Branching on symmetry in a 2-RDM bound: 6 electrons in 6 orbitals of triplet glyoxylic acid with its C2–C3 bond stretched to 2.20 Å

Triplet glyoxylic acid (C₂H₂O₃, SMILES O=CC(=O)O, with its heavy atoms numbered from the left), with its C2–C3 bond stretched from 1.46 to 2.20 Å. It lies in the xy plane. Bond lengths in Å: O1–C2 1.24; C3–O4 1.22; C3–O5 1.34. We keep 6 electrons in 6 localized ROHF/6-31G orbitals of the triplet, and freeze the other 32. Filled in the mean field: 1 = σ(C3–O5), 2 = πz(C3–O4). Half filled: 3 = p(O1), 4 = πz*(O1–C2). Empty: 5 = πz*(C3–O4), 6 = σ*(C3–O5).

H = Σ h_pq E_pq + ½ Σ (pq|rs)(E_pq E_rs − δ_qr E_ps), where E_pq = a_p†a_q + b_p†b_q, and a and b annihilate up and down electrons. Our bounds are for this finite model, defined by these rounded integrals, with h_pq = h_qp, (pq|rs) = (qp|rs) = (rs|pq) and all others zero. Repulsion integrals under 2 were replaced by their mean field. All energies are in millihartree.
h11 = −3000, h22 = −2193, h33 = −1707, h44 = −1468, h55 = −1984, h66 = −1822, h13 = 7, h16 = −72, h24 = 3, h25 = −108, h36 = −9, h45 = 80
(11|11) = 821, (11|22) = 332, (11|33) = 202, (11|44) = 198, (11|55) = 461, (11|66) = 699, (22|22) = 609, (22|33) = 172, (22|44) = 182, (22|55) = 494, (22|66) = 382, (33|33) = 650, (33|44) = 383, (33|55) = 203, (33|66) = 201, (44|44) = 512, (44|55) = 214, (44|66) = 201, (55|55) = 536, (55|66) = 492, (66|66) = 666
(12|12) = 7, (13|13) = 6, (15|15) = 21, (16|16) = 170, (23|23) = 2, (24|24) = 3, (25|25) = 141, (26|26) = 10, (34|34) = 7, (35|35) = 5, (36|36) = 6, (45|45) = 10, (56|56) = 30
(11|13) = −35, (11|16) = −70, (11|24) = −5, (11|25) = 92, (11|36) = 32, (11|45) = −25, (22|13) = −4, (22|16) = 61, (22|24) = 24, (22|25) = −109, (22|36) = −17, (22|45) = −36, (33|13) = 25, (33|16) = 11, (33|24) = −6, (33|25) = 21, (33|45) = 25, (44|13) = 12, (44|16) = 14, (44|24) = −10, (44|25) = 22, (44|36) = −3, (44|45) = 43, (55|13) = −4, (55|16) = 71, (55|24) = 5, (55|25) = 27, (55|36) = −4, (55|45) = −33, (66|13) = −26, (66|16) = −17, (66|24) = −2, (66|25) = 81, (66|36) = 17, (66|45) = −28
(12|15) = 11, (12|23) = 2, (12|26) = 7, (12|35) = 3, (12|56) = 12, (13|16) = 18, (13|36) = −2, (13|45) = 2, (15|23) = 3, (15|26) = 11, (15|35) = 5, (15|56) = 19, (16|25) = 23, (16|36) = −18, (16|45) = −4, (23|35) = 2, (23|56) = 3, (24|25) = −18, (24|45) = −2, (25|36) = 9, (25|45) = 3, (26|35) = 3, (26|56) = 13, (35|56) = 4, (46|56) = −2

We want a narrow window on the energy E of the lowest triplet. Does symmetry help more than further positivity conditions? The variational 2-RDM (two-electron reduced density matrix) lower bound, or bootstrap, is a semidefinite program. Its unknowns are the one- and two-body moments (expectation values), and it minimizes ⟨H⟩ under conditions that the true state meets. The moments that it finds, the minimizer, need not be those of any state. They can be taken real, and averaged over spin rotations and the changes of orbitals' signs that leave H unchanged. For an open shell, averaging over rotations makes the program smaller but the bound weaker. We start with the sum rules ⟨N⟩ = 6, ⟨E_pq N⟩ = 6⟨E_pq⟩ and ⟨S²⟩ = 2, and with ⟨O†O⟩ ≥ 0 for every O that removes two electrons (the P condition), adds two (Q) or moves one (G). Our plan from the start is to branch on a symmetry. In the first step we compare that with some cheap conditions, and then we set a target for the gap. At each later step we try further conditions, going on to larger ones, up to a limit, if none gains much. We shortlist them by their results, and from that list keep the cheapest that meets the target, or else the cheapest that gains at least half as much as the best.

For orbital 1, say, α1 = a1†a1, β1 = b1†b1, α1′ = 1 − α1, n1 = E11, m1 = 2 − n1, q1 = n1 − 1, S1 is its spin, and z1, s1 and d1 project on zero, single and double occupation. A configuration lists the number of electrons in each orbital. The upper bound comes from a trial state, here the lowest triplet eigenvector, at −8980.457. Its main configurations, with their weights rounded down, are 221100 96.5%, 201120 2.4%, 021102 0.48%, 211110 0.33%, 201210 0.06%, 111111 0.05%. Numbers are computed in floating point unless they are called proved. Proved bounds are rounded outwards. Unproved energies and gains can be off by 1 in their last digit, as we round them so that they add up. Working uses the printed numbers, an expectation value given without working uses the unrounded moments, and a 0 may be a small number rounded.

Step 1. P, Q and G give −8983.379, which leaves a gap of 2.922. We show a few of the moments, rounded, in units of 10⁻⁴. We mostly pick ones that differ a lot from the trial state's, or that a test below depends on.
moment | meaning | trial state | minimizer
m1m2 | holes in σ(C3–O5) times holes in πz(C3–O4) | 12 | 153
m1n6 | holes in σ(C3–O5) times electrons in σ*(C3–O5) | 209 | 251
S2·S4 | spin correlation of πz(C3–O4) and πz*(O1–C2) | 3 | 60
S3·S5 | spin correlation of p(O1) and πz*(C3–O4) | 5 | 53
S4·S5 | spin correlation of πz*(O1–C2) and πz*(C3–O4) | −3 | −73
E52² | a pair from πz(C3–O4) to πz*(C3–O4) | −3068 | −3116
E61² | a pair from σ(C3–O5) to σ*(C3–O5) | −1409 | −1512
Against the trial state, the minimizer changes the terms of H that move no electrons by +3.66. Among the others, it saves most on moving a pair from σ(C3–O5) to σ*(C3–O5) (−1.76), then a pair from πz(C3–O4) to πz*(C3–O4) (−0.67), then two electrons from πz(C3–O4) and p(O1) to πz*(C3–O4) and σ*(C3–O5) (−0.58).

To find the numbered tests, we scan thousands of simple inequalities at the minimizer, and pick a few that it breaks, favouring short ones with a large estimated gain.

(1) An odd number of electrons in σ(C3–O5), πz(C3–O4) and σ*(C3–O5) leaves a net spin. With Y = m1 − m2 − n6 + 1 and T = S1 − S2 + S6, Y + 2Tz is odd, so its square is at least 1, and averaging over rotations gives 3Y² + 4T² ≥ 3.
⟨Y²⟩ = ⟨1 + 3 m1 − m2 − n6 + 2 z1 + 2 z2 + 2 d6 − 2 m1m2 − 2 m1n6 + 2 m2n6⟩ = 10000 + 3(129) − 572 − 127 + 2(63) + 2(264) + 2(62) − 2(153) − 2(251) + 2(105) = 9868
⟨T²⟩ = ⟨¾ s1 + ¾ s2 + ¾ s6 − 2 S1·S2 + 2 S1·S6 − 2 S2·S6⟩ = ¾(3) + ¾(45) + ¾(3) − 2(−3) + 2(−2) − 2(3) ≈ 34
⟨3Y² + 4T² − 3⟩ = 3(9868) + 4(34) − 30000 = −260, which is impossible. The trial state gives 88.

Erdahl's T1 condition is ⟨O†O + OO†⟩ ≥ 0 for any sum O of products of three annihilators. The three-body terms cancel. T2 is like T1, but for products of a creator followed by two annihilators. Braces limit O to some orbitals. Three sets in braces give the orbitals for each of O's three factors. Doublet or quartet limits O to that spin. We can ask that a few orbitals have a positive reduced density matrix, with only the electron numbers and spins that the other orbitals can complete. Its higher moments are new unknowns, shared with any other condition on those orbitals.
A condition's cost is its number of Lagrange multipliers: one for an equation or inequality, and r(r + 1)/2 for each spin block with r rows, which makes 2034 for P, Q and G. Its least eigenvalue is that of its matrix at the current minimizer, in the moments' units, with a row for each distinct product of operators. Its gain is the rise in the bound when we add it and solve again. A density matrix has a row for each allowed state. Higher moments are chosen to make the least eigenvalue as large as possible, even where kept conditions share them.
To search for good orbitals for a type of condition, we estimate the gains of many choices, solve with up to three of the most promising, and list the best. Other candidates may just take the orbitals of a numbered test. In all we solve with 11 conditions, and list 6.
condition | cost | least eigenvalue | gain
T1 on {1}{5}{3,6} | 13 | −18 | 0.265
T2 on {2,4} | 39 | −75 | 0.044
(1) for every choice of orbitals | 60 | – | 0.144
T2 on {2,3,6}†{6}{1,2} | 99 | −14 | 0.323
density matrix of {1,2,6} | 103 | −1.6 | 0.825
doublet T2 on {1,2,3,6}†{2}{4,5} | 136 | −71 | 0.256

Now consider symmetry. Every term of H changes the number of electrons in {1,3,6} by an even amount, so an eigenstate can be taken to have a definite parity there, which is that of the number of singly occupied orbitals.
{1,3,6} is odd in the trial state, which requires four inequalities. The minimizer does worst on −1 + s1 + s3 + s6 ≥ 0, with ⟨−1 + s1 + s3 + s6⟩ = −10000 + 3 + 9975 + 3 = −19, which shows that it mixes in the other parity.

We can add the density matrix of such a set with both parities, or branch: solve once with only its even states and once with only its odd ones, and take the lower of the two bounds.
orbitals | both parities | even | odd | gain
{1,3,6} | −8983.066 | −8777.675 | −8983.015 | 0.364
As planned, we branch on {1,3,6}, which gains less than the best of the conditions above, even though we put a low cap on their cost. The density matrix with both parities already gives 0.313 of that gain. Adding all of T1 instead would gain 2.584 at a cost of 2695. The even branch is already above the trial state, so only the odd one needs more work, and its gap is 2.558. We set a target of 0.2. From now on, a density matrix keeps only the states that can occur in that branch.

Step 2.
moment | meaning | trial state | minimizer
d5 | πz*(C3–O4) doubly occupied | 243 | 263
S3·S5 | spin correlation of p(O1) and πz*(C3–O4) | 5 | 74
S4·S5 | spin correlation of πz*(O1–C2) and πz*(C3–O4) | −3 | −97
E52² | a pair from πz(C3–O4) to πz*(C3–O4) | −3068 | −3114
E61² | a pair from σ(C3–O5) to σ*(C3–O5) | −1409 | −1512

The negative eigenvalues of the whole T1 matrix, over spin orbitals, add up to −1190 in those units, with most weight on products of the orbitals 245 (16%), 235 (15%), 156 (14%) and 146 (5%). Those of T2 add up to −4593, led by 5†45 (6%), 5†35 (5%), 2†16 (5%) and 4†25 (4%).

(2) The spin of πz*(C3–O4) can't pair fully with πz(C3–O4) and πz*(O1–C2) at once. They have spin j ≤ 1, and its product with a spin ½ is at least −(j + 1)/2. So S5·(S2 + S4) ≥ −s5.
⟨s5 + S2·S5 + S4·S5⟩ = 42 + (−27) + (−97) = −82, which is impossible. The trial state gives 19.4. Mixing in 82/101.4 ≈ 81% of the trial state would repair it, so alone it can close at most that much of the gap.

(3) The spin of p(O1) can couple to πz*(C3–O4) only while that holds one electron, and S3·S5 is −¾ in a singlet and ¼ in a triplet. So S3·S5 ≤ ¼ s5.
⟨¼ s5 − S3·S5⟩ = ¼(42) − 74 = −63.5, which is impossible. The trial state gives 6.8.

We solve with 15 conditions, and list 8.
condition | cost | least eigenvalue | gain
(2) alone | 1 | – | 0.026
density matrix of {3,5} | 15 | −32 | 0.032
T1 on {1,5,6} | 37 | −13 | 0.174
T2 on {3,5} | 39 | −79 | 0.027
quartet T2 on {1,2,6} | 45 | −15 | 0.181
density matrix of {2,4,5} | 49 | −24 | 0.173
density matrix of {1,2,6} | 103 | −1.4 | 0.886
T2 on {2,5}†{1,6}{3,6} | 126 | −24 | 0.717
We keep the density matrix of {1,2,6}, and the gap falls to 1.672.

Step 3.
moment | meaning | trial state | minimizer
d5 | πz*(C3–O4) doubly occupied | 243 | 260
S3·S5 | spin correlation of p(O1) and πz*(C3–O4) | 5 | 76
S4·S5 | spin correlation of πz*(O1–C2) and πz*(C3–O4) | −3 | −124
E54 | an electron from πz*(O1–C2) to πz*(C3–O4) | 14 | −89
E51E62 | electrons from σ(C3–O5) to πz*(C3–O4) and from πz(C3–O4) to σ*(C3–O5) | −175 | −320

The negative eigenvalues of T1 add up to −1170, led by 245 (21%), 235 (18%), 146 (10%) and 156 (6%). Those of T2 add up to −4562, led by 5†45 (7%), 5†35 (6%), 4†25 (5%) and 3†25 (5%).

(4) An odd number of electrons in πz*(O1–C2) leaves a net spin. With Y = q4 and T = S4 + 2 S5 + 2 S6, Y + 2Tz is odd, so 3Y² + 4T² ≥ 3.
⟨Y²⟩ = ⟨1 − s4⟩ = 10000 − 9978 = 22
⟨T²⟩ = ⟨¾ s4 + 3 s5 + 3 s6 + 4 S4·S5 + 4 S4·S6 + 8 S5·S6⟩ = ¾(9978) + 3(39) + 3(5) + 4(−124) + 4(−3) + 8(1) = 7115.5
⟨3Y² + 4T² − 3⟩ = 3(22) + 4(7115.5) − 30000 = −1472, which is impossible. The trial state gives 481. So alone it can close at most 1472/1953 ≈ 75% of the gap.

(5) W = S4·S5 − S3·S5 vanishes unless πz*(C3–O4) has an unpaired electron. If only orbital 4 has one too, W ≥ −¾, and if only 3 has, W ≥ −¼. If both have, W is 0 in the quartet and ±½√3 in the doublets. So, rounding down, W ≥ −⅞ s5.
⟨⅞ s5 + S4·S5 − S3·S5⟩ = ⅞(39) + (−124) − 76 ≈ −166, which is impossible. The trial state gives 34.

We solve with 16 conditions, and list 8.
condition | cost | least eigenvalue | gain
(4) alone | 1 | – | 0.036
quartet T2 on {4,5} | 3 | −63 | 0.035
T1 on {2,4,5} | 37 | −76 | 0.140
density matrix of {4,5,6} | 103 | −4.1 | 0.074
(5) for every choice of orbitals | 120 | – | 0.080
T1 on {2}{1,3,4}{2,4,5} | 120 | −96 | 0.189
T2 on {2,5}†{1,6}{3,6} | 126 | −15 | 0.441
T2 on {1,3,4,5,6}†{2}{2,5} | 135 | −81 | 0.258
We keep T2 on {2,5}†{1,6}{3,6}, and the gap falls to 1.231.

Step 4.
moment | meaning | trial state | minimizer
S2·S3 | spin correlation of πz(C3–O4) and p(O1) | −3 | 9
S3·S5 | spin correlation of p(O1) and πz*(C3–O4) | 5 | 100
S4·S5 | spin correlation of πz*(O1–C2) and πz*(C3–O4) | −3 | −89
E54 | an electron from πz*(O1–C2) to πz*(C3–O4) | 14 | −75
E51E62 | electrons from σ(C3–O5) to πz*(C3–O4) and from πz(C3–O4) to σ*(C3–O5) | −175 | −245
Against the trial state, the minimizer changes the terms of H that move no electrons by +2.07. Among the others, it saves most on moving an electron from πz*(O1–C2) to πz*(C3–O4) (−0.68), then two electrons from σ(C3–O5) and πz(C3–O4) to πz*(C3–O4) and σ*(C3–O5) (−0.42), then two electrons from πz(C3–O4) and p(O1) to πz*(C3–O4) and σ*(C3–O5) (−0.30).

The negative eigenvalues of T1 add up to −858, led by 235 (24%), 245 (19%), 146 (7%) and 156 (5%). Those of T2 add up to −3298, led by 5†35 (9%), 5†45 (8%), 3†25 (6%) and 4†25 (5%).

(6) W = S4·S5 − 2 S3·S5 vanishes unless πz*(C3–O4) has an unpaired electron. If only orbital 4 has one too, W ≥ −¾, and if only 3 has, W ≥ −½. If both have, W is −¼ in the quartet and ¼ ± ½√7 in the doublets. So, rounding down, W ≥ −(9/8) s5.
⟨(9/8) s5 + S4·S5 − 2 S3·S5⟩ = (9/8)(40) + (−89) − 2(100) = −244, which is impossible. The trial state gives 40.

(7) While p(O1) holds one electron, the other orbitals have spin ½ or 3/2, to make 1 in all. Then S3·S = ½(S² + S3² − (S − S3)²) is 1 or −½. So S3·S ≤ s3.
⟨S3·S⟩ = ⟨¾ s3 + S1·S3 + S2·S3 + S3·S4 + S3·S5 + S3·S6⟩ = ¾(9995) + (−2) + 9 + 2493 + 100 + (−2) ≈ 10094
⟨s3 − S3·S⟩ = 9995 − 10094 = −99, which is impossible. The trial state gives 1.3.

We solve with 26 conditions, and list 12. From a long list like this one we also drop some at random, but never the best of all.
condition | cost | least eigenvalue | gain
(6) alone | 1 | – | 0.062
(7) alone | 1 | – | 0.050
(7) for every choice of orbitals | 6 | – | 0.052
quartet T2 on {1,2,3,5}†{2,5}{4,5} | 78 | −51 | 0.049
T2 on {2,3,5}†{5}{2,4} | 99 | −91 | 0.113
(6) for every choice of orbitals | 120 | – | 0.078
T2 on {1,3,4,5,6}†{2}{2,5} | 135 | −92 | 0.146
T1 on {2,3,4,5} | 220 | −91 | 0.204
density matrices of {2,3,5}, {2,4,5} and {3,4,5} | 255 | −22 | 0.305
T2 on {2,3,5}†{2,4}{2,5} | 276 | −94 | 0.134
quartet T2 on {3,4,5,6}†{1,5,6}{2,5,6} | 300 | −24 | 0.236
T1 on {2,5}{3,5,6}{1,2,4,6} | 808 | −94 | 0.460
We keep the density matrices of {2,3,5}, {2,4,5} and {3,4,5}, and the gap falls to 0.926.

Step 5.
moment | meaning | trial state | minimizer
m1n5 | holes in σ(C3–O5) times electrons in πz*(C3–O4) | 15 | 49
q4n6 | excess electrons in πz*(O1–C2) times electrons in σ*(C3–O5) | 0 | −8
S1·S4 | spin correlation of σ(C3–O5) and πz*(O1–C2) | 0 | 12
E63q4 | an electron from p(O1) to σ*(C3–O5), times excess electrons in πz*(O1–C2) | 0 | −17
E51E62 | electrons from σ(C3–O5) to πz*(C3–O4) and from πz(C3–O4) to σ*(C3–O5) | −175 | −246

The negative eigenvalues of T1 add up to −478, led by 146 (14%), 235 (12%), 156 (6%) and 125 (6%). Those of T2 add up to −2049, led by 3†16 (4%), 1†14 (4%), 5†16 (3%) and 4†25 (3%).

(8) This tests the amplitude for moving an electron from p(O1) to σ*(C3–O5) with the T1 operators u = a4b4a6 and v = a3a4b4, writing (u,v) for ⟨u†v + vu†⟩.
(u,u) = ⟨α4β4α6 + α4′β4′α6′⟩ = ⟨½ − ½ q4 − ½ s4 + ½ q4n6⟩ = 5000 − ½(6) − ½(9985) + ½(−8) = 0.5
(v,v) = ⟨α3α4β4 + α3′α4′β4′⟩ = ⟨½ − ½ s4 + ½ q3q4⟩ = 5000 − ½(9985) + ½(−4) = 5.5
(u,v) = ⟨−a6†a3 + a6†a3α4 + a6†a3β4⟩ = ⟨½ E63q4⟩ = ½(−17) = −8.5
For O = 2u + v, (O,O) = 4(0.5) + 5.5 + 4(−8.5) = −26.5, which is impossible. The trial state gives 7. So alone it can close at most 26.5/33.5 ≈ 79% of the gap.

(9) The spin of πz*(O1–C2) can couple to σ(C3–O5) only while that holds one electron. So S1·S4 ≤ ¼ s1.
⟨¼ s1 − S1·S4⟩ = ¼(8) − 12 = −10, which is impossible. The trial state gives 1.5.

We solve with 23 conditions, and list 12.
condition | cost | least eigenvalue | gain
(8) alone | 1 | – | 0.006
density matrix of {1,4} | 15 | −5.2 | 0.003
(8) for every choice of orbitals | 120 | – | 0.006
T2 on {1,5}†{3,4}{3,5} | 126 | −8.7 | 0.084
density matrices of {1,3,5} and {1,4,5} | 206 | −1.4 | 0.122
quartet T2 on {1,2,3,5} | 300 | −5.8 | 0.067
T1 on {4,5}{2,4,6}{1,3,5,6} | 808 | −22 | 0.148
T1 on {2,5}{3,5,6}{1,2,4,6} | 808 | −12 | 0.282
T1 on {1,2,3,5,6} | 875 | −12 | 0.383
density matrices of {1,2,3,5} and {1,3,5,6} | 887 | −1.2 | 0.414
quartet T2 on {1,2,3,4,5,6}†{1,3,5,6}{2,3,5,6} | 1830 | −13 | 0.447
T1 on {2,3,6}{1,4,5,6}{1,2,3,4,5} | 2020 | −34 | 0.608
We keep T1 on {1,2,3,5,6}, and the gap falls to 0.543.

Step 6.
moment | meaning | trial state | minimizer
S1·S4 | spin correlation of σ(C3–O5) and πz*(O1–C2) | 0 | 19
S4·S6 | spin correlation of πz*(O1–C2) and σ*(C3–O5) | 0 | −7
E61² | a pair from σ(C3–O5) to σ*(C3–O5) | −1409 | −1419
E42E13 | electrons from πz(C3–O4) to πz*(O1–C2) and from p(O1) to σ(C3–O5) | 0 | −47
E61E52 | electrons from σ(C3–O5) to σ*(C3–O5) and from πz(C3–O4) to πz*(C3–O4) | −288 | −313

The negative eigenvalues of T1 add up to −276, led by 146 (22%), 235 (10%), 156 (8%) and 256 (7%). Those of T2 add up to −1116, led by 1†14 (6%), 4†16 (4%), 4†25 (4%) and 5†16 (4%).

(10) This tests the amplitude for moving two electrons from πz(C3–O4) and p(O1) to σ(C3–O5) and πz*(O1–C2) with the T2 operators u = b1†a1b4 and v = b1†b2a3.
(u,u) = ⟨α1β1′β4 + α1′β1β4′⟩ = ⟨½ m1 − z1 − ⅔ S1·S4⟩ = ½(114) − 53 − ⅔(19) ≈ −8.7, which is already impossible
(v,v) = ⟨β1′β2α3 + β1β2′α3′⟩ = ⟨¼ m1 + ¼ m2 − ¼ m1m2 + ¼ m1q3 − ¼ m2q3 − ⅓ S1·S2 + ⅓ S1·S3 − ⅓ S2·S3⟩ = ¼(114) + ¼(546) − ¼(26) + ¼(2) − ¼(0) − ⅓(−5) + ⅓(−1) − ⅓(−5) = 162
(u,v) = ⟨−a1†b4†b2a3⟩ = ⟨−⅙ E12E43 − ⅓ E42E13⟩ = −⅙(27) − ⅓(−47) ≈ 11.2
For O = 8u − v, (O,O) = 64(−8.7) + 162 − 16(11.2) = −574, which is impossible. The trial state gives 379. So alone it can close at most 574/953 ≈ 60% of the gap.

We solve with 8 conditions, and list 5.
condition | cost | least eigenvalue | gain
(10) alone | 1 | – | 0.008
T2 on {1,2,3,4,5}†{6}{1,3,5} | 585 | −22 | 0.127
T1 on {3,6}{1,2,5}{3,4,5} | 587 | −27 | 0.119
density matrices of {1,3,4,5} and {1,4,5,6} | 1318 | −0.89 | 0.249
T1 on {2,3,6}{1,4,5,6}{1,2,3,4,5} | 2020 | −31 | 0.241
We keep T2 on {1,2,3,4,5}†{6}{1,3,5}, and the gap falls to 0.416.

We stop here, at our limit of six steps.

T2′ extends T2 by letting each of its two squares add its own single annihilators, on any of the same orbitals, to O.
The bound falls short of the target. Without branching, the same additions and the density matrix of {1,3,6} with both parities would leave 0.438. For comparison, the odd branch would leave 0.323 with all of T1 at a cost of 2695, or 0.037 with all of T2′ at a cost of 30201.

For the member of the multiplet with Sz = S, which S₊ annihilates, instead of the average over rotations, P, Q and G alone would cost 5772 and leave an energy gap of 1.182.

For the conditions that we kept, the Lagrange multipliers write H as a constant plus terms with nonnegative expectation values (a sum-of-squares certificate, too long to print). Rounding them and the trial state, checking in exact arithmetic and rounding the result outwards proves that the even branch is at least −8777.675, and that −8980.874 ≤ E ≤ −8980.457.
Evaluating the certificate in the trial state shows where the remaining gap is, rounded so as to add up: 0.003 in P, 0.019 in Q, 0.138 in G, 0.017 in the density matrix of {1,3,6}, 0.020 in the density matrix of {1,2,6}, 0.037 in the density matrices of {2,3,5}, {2,4,5} and {3,4,5}, 0.115 in T1 on {1,2,3,5,6} and 0.067 in T2 on {1,2,3,4,5}†{6}{1,3,5}. The other condition has under 0.001.